The ground-state spin of Fe₁₀ as a sawtooth ring of 5 triangles

All 10 sites are Fe³⁺ (s = 5/2). H = Σ J Sᵢ·Sⱼ over 15 bonds (model values, cm⁻¹):
J = 10 on 1–2, 1–3, 1–9, 1–10, 2–3, 3–4, 3–5, 4–5, 5–6, 5–7, 6–7, 7–8, 7–9, 8–9, 9–10
Without diagonalizing, which total spin from 0 to 25 has the least energy E(S)? M is the total Sᶻ.

Bounds are rounded outwards (lower ones down, upper ones up). Differences and the percentage come from the printed bounds.

Lieb–Mattis fails on the loop 1–2–3–1, with its 3 antiferromagnetic bonds. A best collinear state turns 2, 5, 9 down and frustrates 1–3, 1–10, 3–4, 6–7, 7–8, for an energy −937.5 + 2×312.5 = −312.5 and |M| = 10. Others tie with it at |M| = 0 and 5.

S(A) sums the spins on the sites A, and a ⊗ b → c gives the sizes of two spins and of their sum. In a coupled state Sᵢ acts as gᵢS(A) (projection theorem), with g = 1 at first. Joining A to B adds the energy K times the product S(A)·S(B), where K = Σ J gᵢgⱼ over the bonds between them:
  Align S(1,4) to 5: g = 1/2.
  Align S(2,5,9) to 15/2: g = 1/3.
  Align S(3,10) to 5: g = 1/2.
  Align S(6,8) to 5: g = 1/2.
  S(1,4) with S(3,10), 5 ⊗ 5 → 5: product (30 − 30 − 30)/2 = −15, K = 3×10×(1/2)×(1/2) = 7.5, energy −112.5; g scales by 1/2 and 1/2.
  S(1,3,4,10) with S(2,5,9), 5 ⊗ 15/2 → 5/2: product (8.75 − 30 − 63.75)/2 = −42.5, K = 6×10×(1/4)×(1/3) = 5, energy −212.5; g scales by (30 − 42.5)/8.75 = −10/7 and 17/7.
  S(1…5,9,10) with S₇, 5/2 ⊗ 5/2 → 3: product (12 − 8.75 − 8.75)/2 = −2.75, K = 2×10×(17/21) = 340/21, energy −935/21; g scales by 1/2 and 1/2.
  S(1…5,7,9,10) with S(6,8), 3 ⊗ 5 → 2: product (6 − 12 − 30)/2 = −18, K = 2×10×(17/42)×(1/2) + 2×10×(1/2)×(1/2) = 190/21, energy −1140/7.
So min E ≤ −112.5 − 212.5 − 935/21 − 1140/7 = −11180/21, with S = 2. A matrix-product state certifies E(2) ≤ −565.4. Any sector with a lower bound above that is out.

Split H − 30M into solvable pieces, whose minima add up to a lower bound. M′ is a piece's own M:
  5 S(1,2,3)² − 15M′ is least at spin 1/2: 5×0.75 − 15×(1/2) = −3.75; likewise S(1,9,10)², S(3,4,5)², S(5,6,7)² and S(7,8,9)²
The pieces' fields total 2×15 = 30 on 1, 3, 5, 7, 9; 15 on 2, 4, 6, 8, 10. The field missing on single spins costs at most 5×15×(5/2) = 187.5. Subtract the squares' s(s+1) terms, 656.25. The sum is −5×3.75 − 187.5 − 656.25 = −862.5, so at M = S, E(S) ≥ −862.5 + 30S. That reaches −565.4 at S ≈ 9.90, and excludes S ≥ 10.

A moment bound minimizes ⟨H⟩ requiring only ⟨O†O⟩ ≥ 0 for spin polynomials O of a given degree (at degree 3, scalars and vectors on connected sites), and that S² acts as S(S+1) in the moments used. Optimality adds two facts about a sector's lowest state: ⟨[H, Sᵢ·Sⱼ×Sₖ]⟩ = 0, and ⟨[O, [H, O]]⟩ ≥ 0 for O = Σ c Sᵢ·Sⱼ. Certified bounds on E(S) (costs are for S = 2), with a dash where one wasn't run:
S | multiplets | degree 1 (7 moments, <0.1 s) ≥ | degree 2 (128, 0.1 s) ≥ | + optimality (128, 0.2 s) ≥ | + degree 3 (542, 0.7 s) ≥ | trial ≤
0 | 70,146 | −656.26 | −587.01 | −583.58 | −574.85 | −561.84
1 | 204,050 | −656.26 | −589.46 | −585.51 | −575.39 | −564.28
2 | 319,725 | −656.26 | −590.16 | −586.05 | −575.50 | −565.40
3 | 407,925 | −656.26 | −590.42 | −585.97 | −575.34 | −564.30
4 | 463,155 | −656.26 | −589.46 | −584.68 | −574.46 | −562.86
5 | 484,155 | −656.26 | −585.93 | −580.98 | −571.35 | −561.83
6 | 473,670 | −655.85 | −578.25 | −573.20 | −563.83 | –
7 | 437,590 | −650.37 | −564.28 | – | – | –
8 | 383,670 | −638.08 | −543.44 | – | – | –
9 | 320,166 | −618.70 | −515.67 | – | – | –
The spins not listed are already excluded.

Degree 1 removes none; degree 2 removes S = 7, 8 and 9; optimality removes none; degree 3 removes S = 6. E(2) is enclosed to 10.1 cm⁻¹ (1.8% of 565.4). The bounds don't decide among S = 0 to 5. The trial energy for S = 3 is 1.1 cm⁻¹ above that for 2, and E(3) is enclosed to 11.04.

Uncertified mean ⟨Sᶻᵢ⟩ at M = S = 2 in the last relaxation (trial state in brackets): −0.42 (−0.34) on {1,3,5,7,9}, 0.82 (0.74) on {2,4,6,8,10}.